Bound states of a waveguide junction with three leads

· · · · · · · A ·
· · · · · · B C D
· · · · · · · E ·
· · · F · · · G ·
· · H I J K L M N
← O P · ↓ · · Q ·
· ↓ · · · · · · ·

A to Q are unit squares. Each arrow continues its row or column to infinity. With hard walls, bound the eigenvalues λₙ of −∇² below the continuum.

Bounds are rounded outwards (lower ones down, upper ones up). Gaps and binding energies come from the printed numbers.

The leads are 1 wide, so the continuum's edge is π² = 9.869604. Hersch's method gives each shared border its own number p, and adds p∫ψ² over that border to the energy on one side and −p∫ψ² on the other, which changes nothing in total. Each piece then separates into intervals with these Robin coefficients at their ends (∞ at walls), and λ₁ is at least the lowest piece's level. The table gives each interval's two coefficients and its ground state, with rounded constants and coordinates measured within the piece, and adds up the exact levels, each rounded down.

piece | x ends: ground state | y ends: ground state | level ≥
A | (∞, ∞): sin(πx) | (−2.1, ∞): sinh(2.03(1−y)) | 9.86 − 4.12 = 5.74
B | (∞, −2.1): sinh(2.03x) | (∞, ∞): sin(πy) | −4.12 + 9.86 = 5.74
C | (2.1, 2.1): cos(1.75x − 0.88) | (1.2, 2.1): cos(1.58y − 0.65) | 3.06 + 2.48 = 5.54
D | (−2.1, ∞): sinh(2.03(1−x)) | (∞, ∞): sin(πy) | −4.12 + 9.86 = 5.74
E | (∞, ∞): sin(πx) | (−1.8, −1.2): cosh(2.05(1−y) − 0.67) | 9.86 − 4.19 = 5.67
F | (∞, ∞): sin(πx) | (−2.1, ∞): sinh(2.03(1−y)) | 9.86 − 4.12 = 5.74
G | (∞, ∞): sin(πx) | (−2, 1.8): cosh(2.00(1−y) + 1.5) | 9.86 − 4.02 = 5.84
H | (∞, 0.2): sin(1.69x) | (0.1, ∞): sin(1.63(1−y)) | 2.85 + 2.66 = 5.51
I | (−0.2, 0.5): cos(0.426x + 0.44) | (∞, 2.1): sin(2.31y) | 0.18 + 5.33 = 5.51
J | (−0.5, 2): sin(0.575(1−x) + 0.28) | (2.07, ∞): sin(2.30(1−y)) | 0.33 + 5.30 = 5.63
K | (−2, 1.8): cosh(2.00(1−x) + 1.5) | (∞, ∞): sin(πy) | −4.02 + 9.86 = 5.84
L | (−1.8, −1.3): cosh(2.07(1−x) − 0.74) | (∞, ∞): sin(πy) | −4.29 + 9.86 = 5.57
M | (1.3, 2.1): cos(1.60x − 0.68) | (2.1, 2): cos(1.74y − 0.88) | 2.56 + 3.01 = 5.57
N | (−2.1, ∞): sinh(2.03(1−x)) | (∞, ∞): sin(πy) | −4.12 + 9.86 = 5.74
O | (2.07, −0.5): sin(0.590x + 0.28) | (2.07, ∞): sin(2.30(1−y)) | 0.34 + 5.30 = 5.64
P | (0.5, ∞): sin(1.84(1−x)) | (∞, −0.1): sin(1.50y) | 3.37 + 2.26 = 5.63
Q | (∞, ∞): sin(πx) | (∞, −2.1): sinh(2.03y) | 9.86 − 4.12 = 5.74

The leads at J and O, with p = −2.07, have π² − 2.07² ≥ 5.58. So λ₁ ≥ 5.51.

Cutting off a lead 1.5 widths down with a Robin wall of coefficient κ leaves a tail that costs at least its threshold minus κ². So λₙ is at least the smaller of that and the cut region's n-th level, which finite elements bound by Lehmann–Goerisch. The same functions, with tails that decay at the rate κ, give upper bounds. Binding is the edge minus the upper bound.

n | κ | lower | upper | binding/edge | gap/binding
1 | 1.821 | 6.55028 | 6.55044 | 33.6% | 0.0048%
2 | 1.802 | 6.61996 | 6.62013 | 32.9% | 0.0052%
3 | 1.674 | 7.06547 | 7.06569 | 28.4% | 0.0078%
4 | 1.491 | 7.64383 | 7.64417 | 22.5% | 0.015%
5 | 1.008 | 8.85160 | 8.85187 | 10.3% | 0.027%

Neumann cuts at the arrows' tails leave level 6 at or above 10.13, so exactly five levels lie below the edge. The maps give the trial probabilities in percent (uncertified), with the sign of ψ, or ± where both signs matter.

n = 1, with under 1% in the leads:
 ·  ·  ·  ·  ·  ·  2  ·
 ·  ·  ·  ·  ·  2 19  2
 ·  ·  ·  ·  ·  ·  3  ·
 ·  · <1  ·  ·  ·  7  ·
 · <1 <1 <1 <1  6 49  5
<1 <1  ·  ·  ·  ·  5  ·

n = 2, with under 1% in the leads:
  ·   ·   ·   ·   ·   ·  +5   ·
  ·   ·   ·   ·   ·  +5 +51  +5
  ·   ·   ·   ·   ·   ·  +6   ·
  ·   ·  <1   ·   ·   ·  −2   ·
  ·  <1  <1  <1  <1  −3 −19  −2
 <1  <1   ·   ·   ·   ·  −2   ·

n = 3, with 7% in the leads:
  ·   ·   ·   ·   ·   ·  <1   ·
  ·   ·   ·   ·   ·  <1  <1  <1
  ·   ·   ·   ·   ·   ·  <1   ·
  ·   ·  +5   ·   ·   ·  <1   ·
  · +13 +35 +25  +2  <1  <1  <1
 +6  +7   ·   ·   ·   ·  <1   ·

n = 4, with 20% in the leads:
  ·   ·   ·   ·   ·   ·  <1   ·
  ·   ·   ·   ·   ·  <1  <1  <1
  ·   ·   ·   ·   ·   ·  <1   ·
  ·   ·  −1   ·   ·   ·  <1   ·
  ·  +2  −4 −12  −2  <1  <1  <1
+43 +16   ·   ·   ·   ·  <1   ·

n = 5, with 20% in the leads:
  ·   ·   ·   ·   ·   ·  <1   ·
  ·   ·   ·   ·   ·  <1  <1  <1
  ·   ·   ·   ·   ·   ·  <1   ·
  ·   ·  −3   ·   ·   ·  <1   ·
  · −18 −15 +23  +8  +1  <1  <1
 +8  −4   ·   ·   ·   ·  <1   ·